Concavity in a coupling for a lattice exciton on a star with three arms

The bonds ⟨ij⟩ are 1–2, 1–3, 1–4. An electron hops with amplitude −t and a hole with −t′. They have energy U on the same site and V on bonded sites. Bound the lowest eigenvalue E(U) over the whole range given, and at its midpoint the ground-state mean O of dH/dU, which is the projector on sharing a site.
  (a) t = 2; t′ = 4; V = 0; −5 ≤ U ≤ −1
  (b) t = 1; t′ = 4; V = −1; −5 ≤ U ≤ −1
  (c) t = 1; t′ = 2; V = 0; −7 ≤ U ≤ −1
  (d) t = 1; t′ = 2; V = 0; −7 ≤ U ≤ −5

Bounds are rounded outwards (lower ones down, upper ones up). Percentages come from the rounded numbers as printed.

(a) Let ψ depend on the particles' sites, in the order named. No off-diagonal element is positive, so by Perron–Frobenius some ground state is nonnegative and has every symmetry. Up to the site permutations (2 3 4) and (2 3), the amplitudes (with their weights) are ψ₁ on [1,1] (1), ψ₂ on [1,2] (3), ψ₃ on [2,1] (3), ψ₄ on [2,2] (3), ψ₅ on [2,3] (6). The weight w counts the configurations that share an amplitude. H is symmetric for the squared norm Σ wψ², and ⟨H⟩ = Σ wψ(Hψ)/Σ wψ². On the amplitudes, H acts as
  (Hψ)₁ = Uψ₁ − 12ψ₂ − 6ψ₃
  (Hψ)₂ = −4ψ₁ − 2ψ₄ − 4ψ₅
  (Hψ)₃ = −2ψ₁ − 4ψ₄ − 8ψ₅
  (Hψ)₄ = −2ψ₂ − 4ψ₃ + Uψ₄
  (Hψ)₅ = −2ψ₂ − 4ψ₃

For any positive ψ, the lowest level is a weighted average of the entry-by-entry ratios Hψ/ψ, as the overlap of ψ with that nonnegative ground state shows. So the least ratio is a lower bound (Barta). Barta's bound at the two ends:
  at U = −5, ψ = (46, 20, 18, 15, 9) gives Hψ = (−578, −250, −224, −187, −112) and E ≥ −289/23 ≥ −12.57
  at U = −1, ψ = (60, 33, 32, 20, 18) gives Hψ = (−648, −352, −344, −214, −194) and E ≥ −54/5 = −10.8
A minimum of linear functions is concave, so in between E lies above the chord through these bounds: E ≥ −10.3575 + 0.4425U.

The trial state (13, 6, 6, 4, 3) gives
  E ≤ [−1404 − 1296 − 1188 − 432 − 648 + (169 + 48)U]/(169 + 108 + 108 + 48 + 54) = (−4968 + 217U)/487,
so −11.685 ≤ E(−3) ≤ −11.53. The midpoint's ground state is a trial state at both ends, so E(midpoint ± s) ≤ E(midpoint) ± sO. Thus (−10.8 + 11.53)/2 ≤ O ≤ (−11.53 + 12.57)/2, or 0.365 ≤ O ≤ 0.520. Numerically (uncertified) E(−3) ≈ −11.550 and O ≈ 0.441, so the range is 35% of |O|.

(b) Now
  (Hψ)₁ = Uψ₁ − 12ψ₂ − 3ψ₃
  (Hψ)₂ = −4ψ₁ − ψ₂ − ψ₄ − 2ψ₅
  (Hψ)₃ = −ψ₁ − ψ₃ − 4ψ₄ − 8ψ₅
  (Hψ)₄ = −ψ₂ − 4ψ₃ + Uψ₄
  (Hψ)₅ = −ψ₂ − 4ψ₃

Barta's bound at the two ends:
  at U = −5, ψ = (56, 25, 19, 16, 9) gives Hψ = (−637, −283, −211, −181, −101) and E ≥ −91/8 ≥ −11.38
  at U = −1, ψ = (59, 34, 32, 19, 17) gives Hψ = (−563, −323, −303, −181, −162) and E ≥ −563/59 ≥ −9.55
The chord gives E ≥ −9.0925 + 0.4575U.

The trial state (10, 5, 4, 3, 2) gives
  E ≤ [−720 − 780 − 504 − 189 − 252 + (100 + 27)U]/(100 + 75 + 48 + 27 + 24) = (−2445 + 127U)/274,
so −10.465 ≤ E(−3) ≤ −10.31. The ends then give (−9.55 + 10.31)/2 ≤ O ≤ (−10.31 + 11.38)/2, or 0.380 ≤ O ≤ 0.535. Numerically E(−3) ≈ −10.317 and O ≈ 0.449, so the range is 35% of |O|.

(c) Now
  (Hψ)₁ = Uψ₁ − 6ψ₂ − 3ψ₃
  (Hψ)₂ = −2ψ₁ − ψ₄ − 2ψ₅
  (Hψ)₃ = −ψ₁ − 2ψ₄ − 4ψ₅
  (Hψ)₄ = −ψ₂ − 2ψ₃ + Uψ₄
  (Hψ)₅ = −ψ₂ − 2ψ₃

Barta's bound at the two ends:
  at U = −7, ψ = (52, 14, 11, 16, 4) gives Hψ = (−481, −128, −100, −148, −36) and E ≥ −37/4 = −9.25
  at U = −1, ψ = (58, 30, 29, 20, 16) gives Hψ = (−325, −168, −162, −108, −88) and E ≥ −325/58 ≥ −5.61
The chord gives E ≥ −5.008 + 0.606U, with its left end kept and its slope rounded down.

The trial state (14, 5, 4, 4, 2) gives
  E ≤ [−588 − 540 − 360 − 156 − 156 + (196 + 48)U]/(196 + 75 + 48 + 48 + 24) = (−1800 + 244U)/391,
so −7.432 ≤ E(−4) ≤ −7.09. The ends then give (−5.61 + 7.09)/3 ≤ O ≤ (−7.09 + 9.25)/3, or 0.493 ≤ O ≤ 0.720. Numerically E(−4) ≈ −7.107 and O ≈ 0.620, so the range is 37% of |O|.

(d) Now
  (Hψ)₁ = Uψ₁ − 6ψ₂ − 3ψ₃
  (Hψ)₂ = −2ψ₁ − ψ₄ − 2ψ₅
  (Hψ)₃ = −ψ₁ − 2ψ₄ − 4ψ₅
  (Hψ)₄ = −ψ₂ − 2ψ₃ + Uψ₄
  (Hψ)₅ = −ψ₂ − 2ψ₃

Barta's bound at the two ends:
  at U = −7, ψ = (52, 14, 11, 16, 4) gives Hψ = (−481, −128, −100, −148, −36) and E ≥ −37/4 = −9.25
  at U = −5, ψ = (45, 15, 12, 14, 5) gives Hψ = (−351, −114, −93, −109, −39) and E ≥ −39/5 = −7.8
The chord gives E ≥ −4.175 + 0.725U.

The trial state (13, 4, 3, 4, 1) gives
  E ≤ [−429 − 384 − 225 − 120 − 60 + (169 + 48)U]/(169 + 48 + 27 + 48 + 6) = (−1218 + 217U)/298,
so −8.525 ≤ E(−6) ≤ −8.45. The ends then give (−7.8 + 8.45) ≤ O ≤ (−8.45 + 9.25), or 0.650 ≤ O ≤ 0.800. Numerically E(−6) ≈ −8.465 and O ≈ 0.732, so the range is 20% of |O|.